A sum of squares for spinless fermions on an open chain of five sites

The c are fermion operators, and n = c†c. There are N particles. Enclose the lowest eigenvalue E₀ of
  (a) H = 2n₁n₂ + 2n₂n₃ + 2n₃n₄ + 2n₄n₅ − (c†₁c₂ + c†₂c₃ + c†₃c₄ + c†₄c₅ + h.c.); N = 3
  (b) H = n₁n₂ + n₂n₃ + n₃n₄ + n₄n₅ − (c†₁c₂ + c†₂c₃ + c†₃c₄ + c†₄c₅ + h.c.); N = 2

Bounds are rounded outwards (lower ones down, upper ones up). Unless stated otherwise, percentages come from the rounded numbers as printed.

(a) The aim is to write the energy as a constant plus squares A†A, whose means cannot be negative. H is unchanged by complex conjugation and the site permutation (1 5)(2 4). Average the ground state over the group that these generate, and write ≃ between operators that then have equal means. Then H ≃ −4c†₁c₂ − 4c†₂c₃ + 4n₁n₂ + 4n₂n₃. Take
  A₁ = 3c†₂ + n₁c†₂ + 3n₂c†₁ − 3n₃c†₂
    A₁†A₁ = 9 + 7n₁ − 9n₃ − 16n₁n₂ − 6n₁n₃ + 9n₂n₃ + 6n₁n₂n₃ − (12c†₁c₂ − 9n₃c†₁c₂ + h.c.) ≃ 9 + 7n₁ − 9n₃ − 24c†₁c₂ − 16n₁n₂ − 6n₁n₃ + 9n₂n₃ + 18n₃c†₁c₂ + 6n₁n₂n₃
  A₂ = 3 − 2n₃ − 2c†₃c₂ − 6c†₄c₃ − 3n₁n₂ + 10n₄n₅
    A₂†A₂ = 9 + 4n₂ + 28n₃ − 9n₁n₂ − 4n₂n₃ − 36n₃n₄ + 160n₄n₅ + 12n₁n₂n₃ − 40n₃n₄n₅ − 60n₁n₂n₄n₅ − (2c†₂c₃ + 18c†₃c₄ + 60n₅c†₃c₄ − 18n₁n₂c†₃c₄ + 20n₄n₅c†₂c₃ + h.c.) ≃ 9 + 4n₂ + 28n₃ − 40c†₂c₃ + 151n₁n₂ − 40n₂n₃ − 120n₁c†₂c₃ − 28n₁n₂n₃ − 4n₁n₂c†₃c₄ − 60n₁n₂n₄n₅
  A₃ = 4n₄ − 5c†₄c₅ + 9n₃n₄ − n₄n₅
    A₃†A₃ = 16n₄ + 25n₅ + 153n₃n₄ − 32n₄n₅ − 18n₃n₄n₅ − (20c†₄c₅ + 45n₃c†₄c₅ + h.c.) ≃ 25n₁ + 16n₂ − 40c†₁c₂ − 32n₁n₂ + 153n₂n₃ − 90n₃c†₁c₂ − 18n₁n₂n₃
  A₄ = 2c†₁c†₂ + c†₁c†₃ (a Q condition, as squares of pairs c†c† are called)
    A₄†A₄ = 5 − 5n₁ − 4n₂ − n₃ + 4n₁n₂ + n₁n₃ − (2c†₂c₃ − 2n₁c†₂c₃ + h.c.) ≃ 5 − 5n₁ − 4n₂ − n₃ − 4c†₂c₃ + 4n₁n₂ + n₁n₃ + 4n₁c†₂c₃
  (Σn − 3) ≃ −3 + 2n₁ + 2n₂ + n₃, whose mean is 0
Let W = 5A₁†A₁ + A₂†A₂ + A₃†A₃ + 30A₄†A₄ + 50(Σn − 3), and compare it with the energy term by term:
operator | coefficient in W | in 40H
c†₁c₂ | 5·(−24) − 40 = −160 | −160
c†₂c₃ | −40 + 30·(−4) = −160 | −160
n₁n₂ | 5·(−16) + 151 − 32 + 30·4 = 159 | 160
n₂n₃ | 5·9 − 40 + 153 = 158 | 160
n₃c†₁c₂ | 5·18 − 90 = 0 | 0
n₁ | 5·7 + 25 + 30·(−5) + 50·2 = 10 | 0
n₁n₃ | 5·(−6) + 30 = 0 | 0
n₁n₂n₃ | 5·6 − 28 − 18 = −16 | 0
n₃ | 5·(−9) + 28 + 30·(−1) + 50 = 3 | 0
n₂ | 4 + 16 + 30·(−4) + 50·2 = 0 | 0
n₁n₂c†₃c₄ | −4 | 0
n₁c†₂c₃ | −120 + 30·4 = 0 | 0
n₁n₂n₄n₅ | −60 | 0
1 | 5·9 + 9 + 30·5 + 50·(−3) = 54 | 0
So 40H ≃ W − 54 − 10n₁ − 3n₃ + n₁n₂ + 2n₂n₃ + 16n₁n₂n₃ + 4n₁n₂c†₃c₄ + 60n₁n₂n₄n₅. As ⟨W⟩ ≥ 0 and products of n's have means in [0, 1] and the other terms in [−½, ½], E₀ ≥ (−54 − 10 − 3 − 2)/40 = −1.725.

For an upper bound, take the state (unnormalized; a ket lists its sites' occupations, and its own creation operators stand in the order of those sites):
  |11010⟩ + 2|11001⟩ + 2|10110⟩ + 5|10101⟩ + 2|10011⟩ + |01110⟩ + 2|01101⟩ + |01011⟩ on sites 1, 2, 3, 4 and 5, with ⟨c†₁c₂⟩ = ⟨c†₄c₅⟩ = 7/22, ⟨c†₂c₃⟩ = ⟨c†₃c₄⟩ = 3/11, ⟨n₁n₂⟩ = ⟨n₂n₃⟩ = ⟨n₃n₄⟩ = ⟨n₄n₅⟩ = 5/44
This gives −4·(7/22) − 4·(3/11) = −26/11 from the hopping and 8·(5/44) = 10/11 from the interaction. So ⟨H⟩ = −16/11 ≤ −1.4545.

Hence −1.725 ≤ E₀ ≤ −1.4545, a gap of 11% of the energy that the trial state gains by hopping (2.364). Numerically (uncertified) E₀ ≈ −1.4872, so the lower bound has 88% of the slack. Of the unrounded lower bound's slack in the ground state, in shares rounded to add up, the squares in turn hold 18%, 17%, 16%, 4%, and the leftover terms 45%.

(b) Average as before. Then H ≃ −4c†₁c₂ − 4c†₂c₃ + 2n₁n₂ + 2n₂n₃. Take
  A₁ = 7c₁ − 9c₂ + 6c₃ − 2n₄c₃
    A₁†A₁ = 49n₁ + 81n₂ + 36n₃ − 20n₃n₄ − (63c†₁c₂ − 42c†₁c₃ + 54c†₂c₃ + 14n₄c†₁c₃ − 18n₄c†₂c₃ + h.c.) ≃ 49n₁ + 81n₂ + 36n₃ − 126c†₁c₂ + 84c†₁c₃ − 108c†₂c₃ − 20n₂n₃ + 36n₂c†₃c₄ − 28n₄c†₁c₃
  A₂ = 3c†₁ + 4c†₂ + 3c†₃ − n₄c†₃
    A₂†A₂ = 34 − 9n₁ − 16n₂ − 9n₃ − 5n₄ + 5n₃n₄ − (12c†₁c₂ + 9c†₁c₃ + 12c†₂c₃ − 3n₄c†₁c₃ − 4n₄c†₂c₃ + h.c.) ≃ 34 − 9n₁ − 21n₂ − 9n₃ − 24c†₁c₂ − 18c†₁c₃ − 24c†₂c₃ + 5n₂n₃ + 8n₂c†₃c₄ + 6n₄c†₁c₃
  A₃ = 3n₃ − 4c†₃c₂ + 9n₃n₄
    A₃†A₃ = 16n₂ + 9n₃ − 16n₂n₃ + 135n₃n₄ − (12c†₂c₃ + 36n₄c†₂c₃ + h.c.) ≃ 16n₂ + 9n₃ − 24c†₂c₃ + 119n₂n₃ − 72n₂c†₃c₄
  (Σn − 2) ≃ −2 + 2n₁ + 2n₂ + n₃, whose mean is 0
Let W = 2A₁†A₁ + 9A₂†A₂ + 2A₃†A₃ − 9(Σn − 2):
operator | in W | in 120H
c†₁c₂ | 2·(−126) + 9·(−24) = −468 | −480
c†₂c₃ | 2·(−108) + 9·(−24) + 2·(−24) = −480 | −480
n₁n₂ | 0 | 240
n₂n₃ | 2·(−20) + 9·5 + 2·119 = 243 | 240
n₁ | 2·49 + 9·(−9) − 9·2 = −1 | 0
c†₁c₃ | 2·84 + 9·(−18) = 6 | 0
n₄c†₁c₃ | 2·(−28) + 9·6 = −2 | 0
n₂ | 2·81 + 9·(−21) + 2·16 − 9·2 = −13 | 0
n₂c†₃c₄ | 2·36 + 9·8 + 2·(−72) = 0 | 0
n₃ | 2·36 + 9·(−9) + 2·9 − 9 = 0 | 0
1 | 9·34 − 9·(−2) = 324 | 0
So 120H ≃ W − 324 + n₁ + 13n₂ − 12c†₁c₂ − 6c†₁c₃ + 240n₁n₂ − 3n₂n₃ + 2n₄c†₁c₃. Thus E₀ ≥ (−324 − 6 − 3 − 3 − 1)/120 = −337/120 ≥ −2.8084.

For an upper bound, take the state:
  |11000⟩ + 4|10100⟩ + 6|10010⟩ + 5|10001⟩ + 3|01100⟩ + 7|01010⟩ + 6|01001⟩ + 3|00110⟩ + 4|00101⟩ + |00011⟩ on sites 1, 2, 3, 4 and 5, with ⟨c†₁c₂⟩ = ⟨c†₄c₅⟩ = 14/33, ⟨c†₂c₃⟩ = ⟨c†₃c₄⟩ = 49/198, ⟨n₁n₂⟩ = ⟨n₄n₅⟩ = 1/198, ⟨n₂n₃⟩ = ⟨n₃n₄⟩ = 1/22
This gives −4·(14/33) − 4·(49/198) = −266/99 from the hopping and 2·(1/198) + 2·(1/22) = 10/99 from the interaction. So ⟨H⟩ = −256/99 ≤ −2.5858.

Hence −2.8084 ≤ E₀ ≤ −2.5858, a gap of 8.3% of the energy that the trial state gains by hopping (2.687). Numerically E₀ ≈ −2.5884, so the lower bound has 99% of the slack. The squares hold 15%, 13%, 14%, and the leftover terms 58%.